Metropolis dynamics of a binary source with two bits of memory

A doubly infinite stationary sequence of bits continues with a 1 after 00, 01, 10 and 11 with probabilities 3/4, 1/3, 3/4 and 1/4. Each site flips at the rate min(1, new probability/old probability). Bound the generator's gap Δ in equilibrium.

All bounds are rounded outwards (lower ones down, upper ones up), and the certificate's g − Σa is rounded down. The percentage width comes from the printed bounds, as does the percentage after “at least”, which is rounded down.

Minus the generator is H = Σhᵢ, where hᵢ flips site i (the dot), and is a projector times the sum g of its two rates:
context | 0 → 1 | 1 → 0 | g
00·00 00·01 10·00 10·01 | 1 | 1/8 | 9/8
00·10 01·00 01·01 10·10 | 1 | 2/3 | 5/3
00·11 10·11 11·00 11·01 | 1 | 1 | 2
01·10 | 3/16 | 1 | 19/16
01·11 11·10 | 1/8 | 1 | 9/8
11·11 | 1/12 | 1 | 13/12

Path coupling gives Δ ≥ κ if a one-site difference between two copies always heals faster, by κ, than it spreads. It spreads to a neighbour at the difference of that neighbour's two flip rates. The worst contexts, one for each net rate:
context | healing rate | spreading rates at offsets −2,−1,1,2 | net
0001·1011 | 19/16 | 0, 7/8, 7/8, 1/24 | −29/48
0001·1010 | 19/16 | 0, 7/8, 7/8, 1/16 | −5/8
1101·1011 | 19/16 | 1/24, 7/8, 7/8, 1/24 | −31/48
0101·1011 | 19/16 | 1/16, 7/8, 7/8, 1/24 | −2/3
0101·1010 | 19/16 | 1/16, 7/8, 7/8, 1/16 | −11/16
So it fails.

On 2 free sites (in parentheses) between fixed ones, the slowest blocks of H are
00(00,01,10,11)10 (and 3 more with this spectrum): [[96,−48,−48,0], [−32,80,0,−48], [−6,0,15,−9], [0,−48,−48,96]]/48, characteristic polynomial x(x − 2)(48x² − 191x + 120), eigenvalues 0, 0.782, 2, 3.20
00(00,01,10,11)11 (and 3 more with this spectrum): [[16,−8,−8,0], [−8,16,0,−8], [−1,0,2,−1], [0,−8,−8,16]]/8, characteristic polynomial x(x − 2)(4x² − 17x + 11), eigenvalues 0, (17 − √113)/8, 2, (17 + √113)/8
01(00,01,10,11)10: [[48,−24,−24,0], [−16,19,0,−3], [−16,0,19,−3], [0,−24,−24,48]]/24, eigenvalues 0, 19/24, 2, 67/24
01(00,01,10,11)11 (and 1 more with this spectrum): [[48,−24,−24,0], [−24,27,0,−3], [−16,0,18,−2], [0,−24,−24,48]]/24, characteristic polynomial x(x − 2)(32x² − 124x + 87), eigenvalues 0, (31 − √265)/16, 2, (31 + √265)/16
11(00,01,10,11)11: [[24,−12,−12,0], [−12,13,0,−1], [−12,0,13,−1], [0,−12,−12,24]]/12, eigenvalues 0, 13/12, 2, 37/12

On 3 free sites, the slowest blocks of H are
01(000,001,010,011,100,101,110,111)10: [[144,−48,−48,0,−48,0,0,0], [−32,128,0,−48,0,−48,0,0], [−6,0,24,−9,0,0,−9,0], [0,−48,−48,102,0,0,0,−6], [−32,0,0,0,128,−48,−48,0], [0,−32,0,0,−32,68,0,−4], [0,0,−48,0,−48,0,102,−6], [0,0,0,−48,0,−48,−48,144]]/48, eigenvalues 0, 0.592, 1.36, 1.95, 2.41, …
01(000,001,010,011,100,101,110,111)11 (and 1 more with this spectrum): [[144,−48,−48,0,−48,0,0,0], [−48,144,0,−48,0,−48,0,0], [−6,0,21,−6,0,0,−9,0], [0,−48,−48,102,0,0,0,−6], [−32,0,0,0,128,−48,−48,0], [0,−32,0,0,−48,84,0,−4], [0,0,−48,0,−48,0,100,−4], [0,0,0,−48,0,−48,−48,144]]/48, eigenvalues 0, 0.618, 1.40, 2.06, 2.45, …

A short certificate, checked exactly, is M = 0.5{h₁,h₂} + 0.5{h₂,h₃} + {h₁,h₃} + ΣᵢΣ_P aᵢ(P) g(P) Pᵢ ≥ 0, where h = Σg(P) P, with one projector P for each context:
context | g | a₁, a₂, a₃ | g − Σa
00·00 | 9/8 | 0.4, −0.2, 0.53 | 0.395
00·01 | 9/8 | 0.47, −0.05, 0.31 | 0.395
00·10 | 5/3 | 0.2, 1.2, −0.13 | 0.396
00·11 | 2 | −0.1, 1.8, −0.09 | 0.39
01·00 | 5/3 | −0.1, 1.15, 0.22 | 0.396
01·01 | 5/3 | 0.4, 0.65, 0.22 | 0.396
01·10 | 19/16 | 0.36, 0.08, 0.35 | 0.3975
01·11 | 9/8 | 0.1, 0.1, 0.53 | 0.395
10·00 | 9/8 | 0.35, −0.1, 0.48 | 0.395
10·01 | 9/8 | 0.47, −0.2, 0.46 | 0.395
10·10 | 5/3 | 0.2, 0.65, 0.42 | 0.396
10·11 | 2 | −0.12, 1.34, 0.39 | 0.39
11·00 | 2 | −0.1, 1.84, −0.13 | 0.39
11·01 | 2 | 0.4, 1.34, −0.13 | 0.39
11·10 | 9/8 | 0.55, 0.1, 0.08 | 0.395
11·11 | 13/12 | 0.4, −0.2, 0.49 | 0.393
The anticommutators have total weight 1 at each distance up to 2, as in H², and farther terms commute and have products ≥ 0. So the translates of M add up to at most H² − 0.39H, and Δ ≥ 0.39.

The transfer matrix on 00, 01, 10, 11 is [[3,9,0,0], [0,0,8,4], [3,9,0,0], [0,0,9,3]]/12. From (4x + 1)²x(x − 1) = 0 its top eigenvalue is 1, with left vector (3, 9, 9, 4) and right (1, 1, 1, 1). So P(000) = 3/100, P(001) = 9/100, P(010) = 6/25, P(011) = 3/25, P(100) = 9/100, P(101) = 27/100, P(110) = 3/25, P(111) = 1/25.

Upper bounds. A test function Σₓe^(ikx)uₓ gives Δ ≤ f/S, its Dirichlet form over its variance, per site. Below, [w] is 1 where the string w occurs and 0 elsewhere. For u = [0] at k = π, f sums probability × rate × |change|² over one direction of each move that contributes: 0(1→0)0 6/25 × 1/8 × 1; 0(1→0)10 9/100 × 2/3 × 1; 0(1→0)11 3/100 × 1 × 1; 1(1→0)1 1/25 × 1 × 1; 01(1→0)0 9/100 × 2/3 × 1; 11(1→0)0 3/100 × 1 × 1. S is the Fourier sum of the covariances at all distances, and both come from unrounded values. The best few distinct bounds from each length of string, with k the best multiple of π/2 or π/3 for each u:
u | mean | covariance at distance 0, 1, … | k | S | f | Δ ≤
[0] | 12/25 | 156/625, −69/625, 99/2500 | π | 44/75 | 1/4 | 75/176
[01] | 9/25 | 144/625, −81/625, 63/1250 | π | 16/25 | 43/100 | 43/64
[11] | 4/25 | 84/625, 9/625, −39/2500 | 2π/3 | 636/4225 | 11/50 | 1.47
[010] | 6/25 | 114/625, −36/625, 39/625 | π | 38/75 | 51/200 | 153/304
[101] | 27/100 | 0.197, −729/10000, 621/10000 | π | 213/400 | 203/800 | 203/426
[0101] | 9/50 | 369/2500, −81/2500, 36/625, −81/2500 | π | 43/100 | 9/32 | 225/344
Optimizing u on 3, 4, 5, 7, 9 sites (4, 8, 16, 64, 256 parameters, 0.6 s) gives Δ ≤ 0.4146, 0.41336, 0.41324, 0.41322, 0.41322 at k = π.

Lower bounds. Let εₘ be the least nonzero level of m consecutive terms with the worst fixed boundary. Terms more than 2 apart commute, so their products are ≥ 0, and ‖h‖ ≤ 2. Squaring the block and adding its translates, as Knabe did, then gives Δ ≥ (mεₘ − 2² × 2)/(m − 2), which no length below makes positive. More flexibly, a semidefinite program makes Σᵢⱼhᵢhⱼ/(m − |i − j|) − γΣhᵢ/m + Y⊗1 − 1⊗Y ≥ 0 on the block, where Y acts on the excited states of m − 1 terms, within each class of strings that they connect. Over all translates Y cancels and only distant products are missing, so H² ≥ γH and Δ ≥ γ.
m | largest matrix | εₘ ≥ | that boundary | unknowns in Y | γ | seconds
3 | 8 | 0.5919 | 01…10 | 96 | 0.4068 | 0.09
4 | 16 | 0.5475 | 01…10 | 448 | 0.4120 | 0.2
5 | 32 | 0.5006 | 01…10 | 1920 | 0.41303 | 2
6 | 64 | 0.4806 | 01…10 | – | not run | 0.03
7 | 128 | 0.4642 | 01…10 | – | not run | 0.1
8 | 256 | 0.4540 | 01…10 | – | not run | 0.4

What mattered at m = 5. Each version of that inequality is limited by a worst block state (uncertified), whose products at distance 0, 1, … add up to about the best γ, in units of its energy. With Y = 0 it has 10, 24, 32, 24, 10% of its energy on successive terms, whereas Y forces equal shares.
version | % of its energy in the leading contexts | products by distance | γ
Y = 0 | 01·10: 18, 01·01: 16, 10·10: 16, 10·01: 13, the rest: 37 | 1.522, −1.350, 0.101, 0.002, 0.0001 | 0.274
no products beyond distance 2 | 01·01: 17, 10·10: 17, 01·10: 17, 10·01: 13, the rest: 36 | 1.504, −1.204, 0.109 | 0.4096
full | 01·01: 18, 10·10: 18, 01·10: 16, 10·01: 12, the rest: 36 | 1.511, −1.209, 0.109, 0.002, 0.0003 | 0.41303

So 0.41303 ≤ Δ ≤ 0.41322, a width of 0.046% of the upper bound. The level ε₈ exceeds Δ by at least 9.8%.